A sum of squares for the transverse-field Ising model on an infinite zigzag ladder

Each site has a spin ½ with Pauli matrices X, Y, Z, and a string is a product of these. H is the sum of h over all shifts of the site numbers by multiples of 2. Enclose the ground-state energy per cell, e₀, for
  (a) h = −2Z₁Z₂ − 3Z₁Z₃ − 2Z₂Z₃ − 2Z₂Z₄ − 5X₁ − X₂
  (b) h = 3Z₁Z₂ + 3Z₁Z₃ + 3Z₂Z₃ + 3Z₂Z₄ − X₁ − X₂

Bounds are rounded outwards (lower ones down, upper ones up). Unless stated otherwise, percentages come from the rounded numbers as printed.

(a) Giving each term its own lowest eigenvalue, e₀ ≥ −15. The aim is to write the energy as a constant plus squares A†A, whose means cannot be negative. H is unchanged by shifts. Average the ground state over them, and write ≃ between operators that then have equal means. In A†A, two strings with real coefficients leave a cross term only if they commute, and a relative factor i reverses that. Take
  A₁ = 9 + 2Z₁Z₂ − 6Z₂Z₄ − 9X₄ − 6iZ₂Y₄ − 3Z₁Z₄
    A₁†A₁ = 247 + 72Z₁Z₂ − 228Z₂Z₄ − 90X₄ − 78Z₁Z₄ ≃ 247 + 72Z₁Z₂ − 228Z₂Z₄ − 90X₂ − 78Z₁Z₄
  A₂ = 9 − 3Z₁Z₃ − 2Z₂Z₃ − 3Z₃Z₄ − 5X₃
    A₂² = 128 − 54Z₁Z₃ − 36Z₂Z₃ − 54Z₃Z₄ − 90X₃ + 12Z₁Z₂ + 18Z₁Z₄ + 12Z₂Z₄ ≃ 128 − 54Z₁Z₃ − 36Z₂Z₃ − 42Z₁Z₂ − 90X₁ + 18Z₁Z₄ + 12Z₂Z₄
Let W = A₁†A₁ + 5A₂², and compare it with the energy term by term:
operator | coefficient in W | in 90h
Z₁Z₂ | 72 + 5·(−42) = −138 | −180
Z₁Z₃ | 5·(−54) = −270 | −270
Z₂Z₃ | 5·(−36) = −180 | −180
Z₂Z₄ | −228 + 5·12 = −168 | −180
X₁ | 5·(−90) = −450 | −450
X₂ | −90 | −90
Z₁Z₄ | −78 + 5·18 = 12 | 0
1 | 247 + 5·128 = 887 | 0
So 90h ≃ W − 887 − 42Z₁Z₂ − 12Z₂Z₄ − 12Z₁Z₄. As ⟨W⟩ ≥ 0 and no string's mean exceeds 1 in size, e₀ ≥ (−887 − 42 − 12 − 12)/90 = −953/90 ≥ −10.5889.

For an upper bound, take the state (unnormalized, with Z = 1 on ↑), repeated every two sites:
  4|↑↑⟩ + |↓↑⟩ on sites 1 and 2, with ⟨X₁⟩ = 8/17, ⟨Z₁⟩ = ⟨Z₁Z₂⟩ = 15/17, ⟨X₂⟩ = 0, ⟨Z₂⟩ = 1
A term's mean is the product of its parts' means in the blocks. This gives ⟨h⟩ = −2·(15/17) − 3·(15/17)·(15/17) − 2·(15/17) − 2 − 5·(8/17) = −2953/289 ≤ −10.2179.

Hence −10.5889 ≤ e₀ ≤ −10.2179, a gap of 3.6% of the trial energy's depth below the spectrum's mean (at 0). A ring of 12 sites gives −10.301 (uncertified). Of the unrounded lower bound's slack in that ring, in shares rounded to add up, the squares in turn hold 23%, 48%, and the leftover terms 29%.

(b) Term by term, e₀ ≥ −14. Average as before. Take
  A₁ = 8 + 2Z₁Z₂ + 6Z₁Z₃ + 4Z₂Z₃ + Z₂Z₄ + 2Z₃Z₄ − 3X₃ + iZ₂Y₃
    A₁†A₁ = 135 + 80Z₁Z₂ + 112Z₁Z₃ + 98Z₂Z₃ + 32Z₂Z₄ + 40Z₃Z₄ − 40X₃ + 28Z₁Z₄ + 20Z₁Z₂Z₃Z₄ − 2Z₂X₃Z₄ ≃ 135 + 120Z₁Z₂ + 112Z₁Z₃ + 98Z₂Z₃ + 32Z₂Z₄ − 40X₁ + 28Z₁Z₄ + 20Z₁Z₂Z₃Z₄ − 2Z₂X₃Z₄
  A₂ = 8 + 3Z₂Z₃ + 4Z₂Z₄ + 4Z₄Z₆ − 3X₄ − 3Z₃Z₆
    A₂² = 123 + 48Z₂Z₃ + 64Z₂Z₄ + 64Z₄Z₆ − 48X₄ − 48Z₃Z₆ − 18Z₂Z₃X₄ + 14Z₂Z₆ + 18Z₃X₄Z₆ ≃ 123 + 48Z₂Z₃ + 128Z₂Z₄ − 48X₂ − 48Z₁Z₄ − 18Z₂Z₃X₄ + 14Z₂Z₆ + 18Z₁X₂Z₄
  A₃ = 5Z₁Z₂ − 6Z₃Z₄ − 3iZ₂Y₄ + 2iZ₃Y₄ + 3iY₄Z₆
    A₃†A₃ = 83 − 60Z₁Z₂Z₃Z₄ + 36Z₂Z₃X₄ − 24X₄ − 36Z₃X₄Z₆ − 12Z₂Z₃ − 18Z₂Z₆ + 12Z₃Z₆ ≃ 83 − 60Z₁Z₂Z₃Z₄ + 36Z₂Z₃X₄ − 24X₂ − 36Z₁X₂Z₄ − 12Z₂Z₃ − 18Z₂Z₆ + 12Z₁Z₄
Let W = 3A₁†A₁ + 2A₂² + A₃†A₃:
operator | in W | in 120h
Z₁Z₂ | 3·120 = 360 | 360
Z₁Z₃ | 3·112 = 336 | 360
Z₂Z₃ | 3·98 + 2·48 − 12 = 378 | 360
Z₂Z₄ | 3·32 + 2·128 = 352 | 360
X₁ | 3·(−40) = −120 | −120
X₂ | 2·(−48) − 24 = −120 | −120
Z₁Z₄ | 3·28 + 2·(−48) + 12 = 0 | 0
Z₁Z₂Z₃Z₄ | 3·20 − 60 = 0 | 0
Z₂X₃Z₄ | 3·(−2) = −6 | 0
Z₂Z₃X₄ | 2·(−18) + 36 = 0 | 0
Z₂Z₆ | 2·14 − 18 = 10 | 0
Z₁X₂Z₄ | 2·18 − 36 = 0 | 0
1 | 3·135 + 2·123 + 83 = 734 | 0
So 120h ≃ W − 734 + 24Z₁Z₃ − 18Z₂Z₃ + 8Z₂Z₄ + 6Z₂X₃Z₄ − 10Z₂Z₆. Thus e₀ ≥ (−734 − 24 − 18 − 8 − 6 − 10)/120 = −20/3 ≥ −6.6667.

For an upper bound, take these blocks side by side, repeated every four sites:
  |↑↑⟩ + 7|↓↑⟩ + |↓↓⟩ on sites 1 and 3, with ⟨X₁⟩ = ⟨X₃⟩ = 14/51, ⟨Z₁⟩ = −49/51, ⟨Z₃⟩ = 49/51, ⟨Z₁Z₃⟩ = −47/51
  |↑↑⟩ + 7|↓↑⟩ + |↓↓⟩ on sites 4 and 6, with ⟨X₄⟩ = ⟨X₆⟩ = 14/51, ⟨Z₄⟩ = −49/51, ⟨Z₆⟩ = 49/51, ⟨Z₄Z₆⟩ = −47/51
The terms of h and of its shift by 2 give e₀ ≤ [3·(−49/51)·(49/51) + 3·(−47/51) + 3·(49/51)·(49/51) + 3·(49/51)·(−49/51) − 14/51 − 14/51 + 3·(49/51)·(−49/51) + 3·(49/51)·(−49/51) + 3·(−49/51)·(−49/51) + 3·(−47/51) − 14/51 − 14/51]/2 = −1758/289 ≤ −6.0830.

Hence −6.6667 ≤ e₀ ≤ −6.0830, a gap of 9.6% of the trial energy's depth below the spectrum's mean (at 0). A ring of 12 sites gives −6.169. The squares hold 37%, 14%, 8%, and the leftover terms 41%.